Casimir inequalities for a spin-1 Heisenberg strip with three sites and one octagon per cell

Each cell n ∈ ℤ has spins aₙ, bₙ and cₙ of length 1 (ħ = 1), and

H = Σₙ [aₙ·bₙ + aₙ·bₙ₊₁ + 2 (bₙ·cₙ₊₁ + cₙ·aₙ₊₂)].

Bound the ground-state energy per cell, e, in exact rationals by adding angular momenta.

Bounds are rounded outwards (lower ones down, upper ones up), but a fraction's decimal after ≈ is rounded to the nearest. The gap and percentages come from the printed bounds, and the one after “at most” is rounded up.

Averaged over n, let x = ⟨aₙ·bₙ⟩, y = ⟨aₙ·bₙ₊₁⟩ and z = ⟨bₙ·cₙ₊₁ + cₙ·aₙ₊₂⟩/2, so that e = x + y + 4z. A block here is two groups of spins, with one coupling inside each and one between them. The pairs in a group of total length A add up to [A(A + 1) − Σs(s + 1)]/2, and groups of lengths A ≥ B have a scalar product in [−B(A + 1), AB]. A block's lowest level, averaged over its images under the lattice's symmetries, is a linear inequality on the means, and a linear program combines these.

Single bonds give x ≥ −2, y ≥ −2 and z ≥ −2, so e ≥ −2 − 2 − 8 = −12.

Blocks of three spins:
- b₁·(a₁ + c₂) ≥ −1×(2 + 1), so x + z ≥ −3 (the last optimum had −4).
- b₂·(a₁ + c₃) ≥ −1×(2 + 1), so y + z ≥ −3 (was −4).
- c₂·(b₁ + a₄) ≥ −1×(2 + 1), so z ≥ −3/2 (was −2).
Then e = (x + z) + (y + z) + 2z ≥ −3 − 3 − 3 = −9. An optimal point is x = −3/2, y = −3/2, z = −3/2.

Blocks of four spins:
- b₂·(a₁ + a₂ + c₃) ≥ −1×(3 + 1), so x + y + z ≥ −4 (was −9/2).
Then e = (x + y + z) + 3z ≥ −4 − 9/2 = −17/2 = −8.5. An optimal point is x = −1, y = −3/2, z = −3/2. Such blocks of five or six gain nothing in x, y and z alone.

Bring in the uncoupled p = ⟨aₙ·cₙ + cₙ·bₙ₊₁⟩/2, q = ⟨aₙ·aₙ₊₁ + bₙ·bₙ₊₁⟩/2, r = ⟨aₙ·cₙ₊₁ + cₙ·bₙ₊₂⟩/2 and t = ⟨aₙ·cₙ₊₂ + cₙ·bₙ₊₃⟩/2, which must cancel in the end:
- With a₁ + a₂ + c₃ of length 0, 1, 2 or 3, 3 b₂·(a₁ + a₂ + c₃) + a₁·a₂ + a₁·c₃ + a₂·c₃ is at least 0 − 3 = −3, −6 − 2 = −8, −9 + 0 = −9 or −12 + 3 = −9, so 3x + 3y + 3z + q + r + t ≥ −9.
- With a₁ + c₂ of length 0, 1 or 2, 2 b₁·(a₁ + c₂) + a₁·c₂ is at least 0 − 2 = −2, −4 − 1 = −5 or −6 + 1 = −5, so 2x + 2z + r ≥ −5.
- With a₁ + b₂ of length 0, 1 or 2, −2 c₁·(a₁ + b₂) + a₁·b₂ is at least 0 − 2 = −2, −2 − 1 = −3 or −4 + 1 = −3, so y − 4p ≥ −3.
- With a₂ + c₂ of length 0, 1 or 2, −2 a₁·(a₂ + c₂) + a₂·c₂ is at least 0 − 2 = −2, −2 − 1 = −3 or −4 + 1 = −3, so p − 2q − 2r ≥ −3.
- With a₁ + a₂ of length 0, 1 or 2, −2 c₃·(a₁ + a₂) + a₁·a₂ is at least 0 − 2 = −2, −2 − 1 = −3 or −4 + 1 = −3, so q − 2r − 2t ≥ −3.
- a₁·c₃ ≤ 1×1, so t ≤ 1.
Then e = (47/147)(3x + 3y + 3z + q + r + t) + (1/49)(2x + 2z + r) + (2/49)(y − 4p) + 3z + (8/49)(p − 2q − 2r) + (1/147)(q − 2r − 2t) − (15/49)t ≥ −141/49 − 5/49 − 6/49 − 9/2 − 24/49 − 1/49 − 15/49 = −825/98 ≈ −8.4184. An optimal point is x = −143/98, y = −47/49, z = −3/2, p = 25/49, q = 41/49, r = 45/49, t = 1.

All two-group blocks of up to six among nine consecutive spins (ordered a₁, b₁, c₁, a₂, …), with 16 unknowns, give e ≥ −8.3879 from 14 inequalities, a separate certificate that is not printed. The uncoupled p, q, r and t were picked with hindsight, by trying subsets of the means in this program's certificate.

From above, take products of blocks in which two groups at full length are coupled to their least total spin. The projection theorem gives the moments, and a bond between blocks has their product. Periods of 1, 2 and 3 cells were searched.
- Single spins, repeated every two cells: point a₁, b₂, c₂ up and b₁, c₁, a₂ down. Then x = −1, y = 1 and z = −1, so e ≤ −4.
- Pairs, repeated every two cells: couple b₁ with c₂ to a singlet, so that ⟨b₁·c₂⟩ = −2; likewise c₁ with a₃; likewise a₂ with b₂. Then x = (0 − 2)/2 = −1, y = 0 and z = (−2×2 + 2×0)/4 = −1, so e ≤ −5.
- Up to five spins, repeated every two cells: couple b₁ + a₄ (spin 2) with c₂ to total spin 1, pointing down, so that, for example, ⟨b₁·c₂⟩ = −3/2, ⟨bᶻ₁⟩ = −3/4 and ⟨cᶻ₂⟩ = 1/2; likewise b₂ + a₅ with c₃, pointing up. Then x = −9/16, y = 9/16 and z = −3/2, so e ≤ −6.

Numerically, locally translation-invariant density matrices on 7 spins certify e ≥ −10.138 (0.3 s for the best cluster tried), and a matrix-product state of bond dimension 32 certifies e ≤ −7.456 (3 s). The gap between the rational bounds −8.3879 (from all two-group blocks) and −6 is 2.388, about 32% of |e| ≈ 7.456. By the numerical bounds, the rational lower bound's own error is at most 40% of that gap.

The matrix-product state has x = −0.9325, y = −1.0163, z = −1.3769, p = 0.0826, q = 0.5369, r = 0.5968 and t = 0.7127 (uncertified). Its excess over −825/98, which includes its own error, is the sum of each inequality's slack times its multiplier:

inequality | slack | multiplier | product
3x + 3y + 3z + q + r + t ≥ −9 | 0.8693 | 47/147 | 0.2779
2x + 2z + r ≥ −5 | 0.9780 | 1/49 | 0.0200
y − 4p ≥ −3 | 1.6533 | 2/49 | 0.0675
z ≥ −3/2 | 0.1231 | 3 | 0.3693
p − 2q − 2r ≥ −3 | 0.8152 | 8/49 | 0.1331
q − 2r − 2t ≥ −3 | 0.9179 | 1/147 | 0.0062
t ≤ 1 | 0.2873 | 15/49 | 0.0879

These products, from the rounded means, add up to 0.9619.

With coupling J on the z bonds, e = x + y + 2Jz. Keep to coupled pairs. Other blocks then matter too:
- a₁·(b₁ + b₂) ≥ −1×(2 + 1), so x + y ≥ −3.

J | optimal x, y, z | e ≥
0 to 1/2 | −1, −2, −1 | −3 − 2J
1/2 to 4 | −1, −3/2, −3/2 | −5/2 − 3J